Two-electron density-matrix bounds for HCB, (4e, 5o)

The model geometry is Cs, with these bond lengths in Å: B–C 1.39; C–H 1.09. Angle: H–C–B 136°. H is the Coulomb Hamiltonian of 4 electrons in the 5 natural orbitals of a ¹A′ CASSCF/def2-SVP solution, with 4 inner orbitals (4 a′) kept full. This finite model is defined by its integrals in double precision, and its lower bounds say nothing about the continuum.

Orbitals (Cs labels; main atomic weights):
1 (a″): π(B–C); C 2p 56%, B 2p 44%
2 (a′): mixed; C 2p 35%, B 2p 30%, B 2s 29%
3 (a′): nonbonding; C 2p 44%, B 2p 33%
4 (a″): π*(B–C); B 2p 56%, C 2p 44%
5 (a′): in-plane π*(B–C); B 2p 78%, C 2p 11%

The determinant Φ with occupations |22000⟩ lies at −62.7854 hartree. E is H's lowest singlet eigenvalue, in millihartree (mEh) from there, and −E will be called the correlation energy. How closely does each positivity condition bound E, and what does it forbid?

Energy bounds are rounded outwards (lower ones down, upper ones up). The gaps and percentages that follow come from the printed numbers, and are rounded down where marked ≥.

⟨H⟩ is linear in the one- and two-electron density matrices (the moments), so its minimum under conditions that every state obeys is a lower bound, here certified in interval arithmetic. The minimizing moments are called the optimum. With annihilators a, occupations n = a†a and their total N, ⟨B†B⟩ ≥ 0 for any linear combination B of monomials aa (D), a†a† (Q) or a†a (G). For aaa (T1) or a†aa (T2), the three-electron terms cancel in ⟨B†B + BB†⟩ ≥ 0. The moments are spin-invariant, and obey the sum rules ⟨X(N − 4)⟩ = ⟨XS_z⟩ = 0 for X = 1 or a†a. So the 4 electrons form 3 singlet and 3 triplet pairs, and the 6 holes 6 and 9. The 106 distinct moments fill blocks of these sizes.
operators | A′ | A″
D, Q, spin 0 | 9 | 6
D, Q, spin 1 | 4 | 6
G, spin 0 | 13 | 12
G, spin 1 | 13 | 12
T1, spin 1/2 | 20 | 20
T1, spin 3/2 | 4 | 6
T2, spin 1/2 | 63 | 62
T2, spin 3/2 | 24 | 26

H couples Φ by V = 139 mEh to a function with occupations |20200⟩ that lies Δ = 126 above it, so those two alone reach about Δ/2 − √(V² + Δ²/4) = −90. Full CI (28 ¹A′ functions) gives a state Ψ with the leading weights |22000⟩ 0.694, |20200⟩ 0.223, |11110⟩ 0.039, |02020⟩ 0.019, |00220⟩ 0.012, |11011⟩ 0.0037 and occupations 1.886, 1.474, 0.517, 0.112, 0.011. Ψ proves E ≤ −136.936 and is numerically exact, so a lower bound's gap to that is its own slack. Among cheaper upper bounds, CISD (16 functions) gives −122.9 and CISDT (24 functions) gives −126.9.

In the ladder, Pauli caps each spin orbital at one electron. An eigenvalue is the least value of a condition's mean square over B with coefficients of norm 1, and the last column has those below −10⁻⁵ of the next two conditions, at each optimum.
conditions | E ≥ | gap | gap over −E | seconds | eigenvalues
D | −580 | 443.064 | 324% | 0.01 | Q −1.0, G −2.0
D+Pauli | −580 | 443.064 | 324% | 0.01 | Q −1.0, G −2.0
DQ | −386 | 249.064 | 182% | 0.01 | G −0.79, T1 −0.40
DG | −149.13 | 12.194 | 8.9% | 0.02 | Q −0.14, T1 −0.15
DQG | −146.58 | 9.644 | 7.0% | 0.02 | T1 −0.020, T2 −0.026
DQG+T1 | −143.28 | 6.344 | 4.6% | 0.03 | T2 −0.011
DQG+T2 | −137.392 | 0.456 | 0.33% | 0.1 | T1 −0.00071
DQG+T1+T2 | −137.363 | 0.427 | 0.31% | 0.1 | –

The D+Pauli optimum violates Q, for example on orbitals 2 [mixed] and 3 [nonbonding]. Take B₁ = a†₃↑a†₃↓ and B₂ = a†₂↑a†₂↓.
rounded mean of | Ψ | D+Pauli
B₁†B₁ = (1−n₃↑)(1−n₃↓) = 1 − n₃↑ − n₃↓ + n₃↑n₃↓ | 0.720 | 0.491
B₂†B₂ = (1−n₂↑)(1−n₂↓) = 1 − n₂↑ − n₂↓ + n₂↑n₂↓ | 0.242 | 0.467
B₁†B₂ = a₃↓a₃↑a†₂↑a†₂↓ = a†₂↑a†₂↓a₃↓a₃↑ | −0.408 | −1.437
In the last column the cross term's size exceeds the Cauchy–Schwarz limit √(0.491×0.467) = 0.479. For B = B₁ + B₂, ⟨B†B⟩ = 0.491 + 0.467 − 2×1.437 = −1.916, against 0.146 in Ψ. In all, Q closes 44% of the D+Pauli gap. Imposing this 2×2 block alone gives E ≥ −499, or 42% of the gain from Q. All of Q on these 2 orbitals gives E ≥ −393, or 96% of that gain.

The DQ optimum violates G, for example on orbitals 1 [π(B–C)], 2 [mixed], 3 [nonbonding] and 4 [π*(B–C)]. Take B₁ = a†₃↓a₂↓, B₂ = a†₂↑a₃↑ and B₃ = a†₁↑a₄↑.
rounded mean of | Ψ | DQ
B₁†B₁ = n₂↓(1−n₃↓) = n₂↓ − n₂↓n₃↓ | 0.724 | 0.648
B₂†B₂ = (1−n₂↑)n₃↑ = n₃↑ − n₂↑n₃↑ | 0.246 | 0.312
B₃†B₃ = (1−n₁↑)n₄↑ = n₄↑ − n₁↑n₄↑ | 0.044 | 0.223
B₁†B₂ = a†₂↓a₃↓a†₂↑a₃↑ = a†₂↑a†₂↓a₃↓a₃↑ | −0.408 | −0.430
B₁†B₃ = a†₂↓a₃↓a†₁↑a₄↑ = −a†₁↑a†₂↓a₄↑a₃↓ | 0.090 | 0.353
B₂†B₃ = a†₃↑a₂↑a†₁↑a₄↑ = −a†₁↑a†₃↑a₄↑a₂↑ | −0.058 | 0.077
For B = B₁ + B₂ − B₃, the last column gives ⟨B†B⟩ = 0.648 + 0.312 + 0.223 − 2×0.430 − 2×0.353 − 2×0.077 = −0.537, against 0.134 in Ψ. In all, G closes 96% of the DQ gap. Imposing this 3×3 block alone gives E ≥ −371, or 6.3% of the gain from G. All of G on these 4 orbitals gives E ≥ −256.3, or 54% of that gain.

The DG optimum violates Q, for example on orbitals 1 [π(B–C)], 2 [mixed] and 3 [nonbonding]. Take B₁ = a†₃↑a†₃↓, B₂ = a†₂↑a†₂↓ and B₃ = a†₁↑a†₁↓.
rounded mean of | Ψ | DG
B₁†B₁ = (1−n₃↑)(1−n₃↓) = 1 − n₃↑ − n₃↓ + n₃↑n₃↓ | 0.720 | 0.618
B₂†B₂ = (1−n₂↑)(1−n₂↓) = 1 − n₂↑ − n₂↓ + n₂↑n₂↓ | 0.242 | 0.196
B₃†B₃ = (1−n₁↑)(1−n₁↓) = 1 − n₁↑ − n₁↓ + n₁↑n₁↓ | 0.034 | 0.007
B₁†B₂ = a₃↓a₃↑a†₂↑a†₂↓ = a†₂↑a†₂↓a₃↓a₃↑ | −0.408 | −0.365
B₁†B₃ = a₃↓a₃↑a†₁↑a†₁↓ = a†₁↑a†₁↓a₃↓a₃↑ | −0.043 | −0.116
B₂†B₃ = a₂↓a₂↑a†₁↑a†₁↓ = a†₁↑a†₁↓a₂↓a₂↑ | 0.027 | −0.062
For B = B₁ + B₂ + B₃, the last column gives ⟨B†B⟩ = 0.618 + 0.196 + 0.007 − 2×0.365 − 2×0.116 − 2×0.062 = −0.265, against 0.148 in Ψ. In all, Q closes 21% of the DG gap. Imposing this 3×3 block alone gives E ≥ −147.56, or 62% of the gain from Q. All of Q on these 3 orbitals gives E ≥ −147.28, or 73% of that gain.

The DQG optimum violates T1, for example on orbitals 1 [π(B–C)] and 4 [π*(B–C)]. For B = a₄↑a₁↓a₁↑ (braces are anticommutators), {B†, B} = n₁↑n₁↓n₄↑ + (1−n₁↑)(1−n₁↓)(1−n₄↑) = 1 − n₁↑ − n₁↓ − n₄↑ + n₁↑n₁↓ + n₁↑n₄↑ + n₁↓n₄↑ has the mean 0.004 in Ψ, but −0.005 in that optimum. In all, T1 closes 34% of the DQG gap. Imposing this inequality alone gains next to nothing. All of T1 on these 2 orbitals gains next to nothing.

The DQG optimum violates T2, for example on orbitals 1 [π(B–C)] and 2 [mixed]. For B = a†₂↓a₂↑a₁↑, {B†, B} = n₁↑n₂↑(1−n₂↓) + (1−n₁↑)(1−n₂↑)n₂↓ = n₂↓ + n₁↑n₂↑ − n₁↑n₂↓ − n₂↑n₂↓ has the mean 0.002 in Ψ, but −0.007 in that optimum. In all, T2 closes 95% of the DQG gap. Imposing this inequality alone gives E ≥ −146.11, or 5.1% of the gain from T2. All of T2 on these 2 orbitals gives E ≥ −146.11, or 5.1% of that gain.

The DQG+T1 optimum violates T2, for example on orbitals 2 [mixed], 3 [nonbonding] and 5 [in-plane π*(B–C)]. Take B₁ = a†₅↓a₅↑a₂↑ and B₂ = a†₅↓a₅↑a₃↑.
rounded mean of | Ψ | DQG+T1
{B₁†, B₁} = n₂↑n₅↑(1−n₅↓) + (1−n₂↑)(1−n₅↑)n₅↓ = n₅↓ + n₂↑n₅↑ − n₂↑n₅↓ − n₅↑n₅↓ | 0.0019 | 0.0025
{B₂†, B₂} = n₃↑n₅↑(1−n₅↓) + (1−n₃↑)(1−n₅↑)n₅↓ | 0.0019 | 0.0001
{B₁†, B₂} = [n₅↑(1−n₅↓) − (1−n₅↑)n₅↓]a†₂↑a₃↑ = (n₅↑ − n₅↓)a†₂↑a₃↑ | 0.0017 | −0.0023
In the last column the cross term's size exceeds the Cauchy–Schwarz limit √(0.0025×0.0001) = 0.0005. For B = B₁ + B₂, ⟨B†B + BB†⟩ = 0.0025 + 0.0001 − 2×0.0023 = −0.0020, against 0.0072 in Ψ. In all, T2 closes 93% of the DQG+T1 gap. Imposing this 2×2 block alone gives E ≥ −143.23, or 0.8% of the gain from T2. All of T2 on these 3 orbitals gives E ≥ −143.09, or 3.2% of that gain.

The optima's moments, here and above, are uncertified. In this selection, n with no arrow counts both spins, and S is an orbital's spin.
rounded mean of | Ψ | DQG+T1+T2 | DQG+T1 | DQG | DQ
n₁ | 1.886 | 1.880 | 1.819 | 1.807 | 1.516
n₂ | 1.474 | 1.479 | 1.492 | 1.489 | 1.330
n₃ | 0.517 | 0.514 | 0.551 | 0.559 | 0.658
n₄ | 0.112 | 0.113 | 0.112 | 0.118 | 0.447
n₅ | 0.011 | 0.013 | 0.025 | 0.027 | 0.049
a†₃↑a†₃↓a₂↓a₂↑ | −0.408 | −0.406 | −0.387 | −0.397 | −0.430
a†₄↑a†₄↓a₁↓a₁↑ | −0.168 | −0.168 | −0.166 | −0.184 | −0.370
a†₃↑a†₃↓a₁↓a₁↑ | −0.043 | −0.044 | −0.036 | −0.011 | −0.087
S₁·S₂ | −0.030 | −0.031 | −0.035 | −0.029 | −0.038
S₃·S₄ | −0.029 | −0.029 | −0.027 | −0.027 | −0.051

So −137.363 ≤ E ≤ −136.936. CISD provably holds at least 122.9/146.58 ≥ 83.8% of the correlation energy by DQG, and 122.9/137.363 ≥ 89.4% by DQG+T1+T2.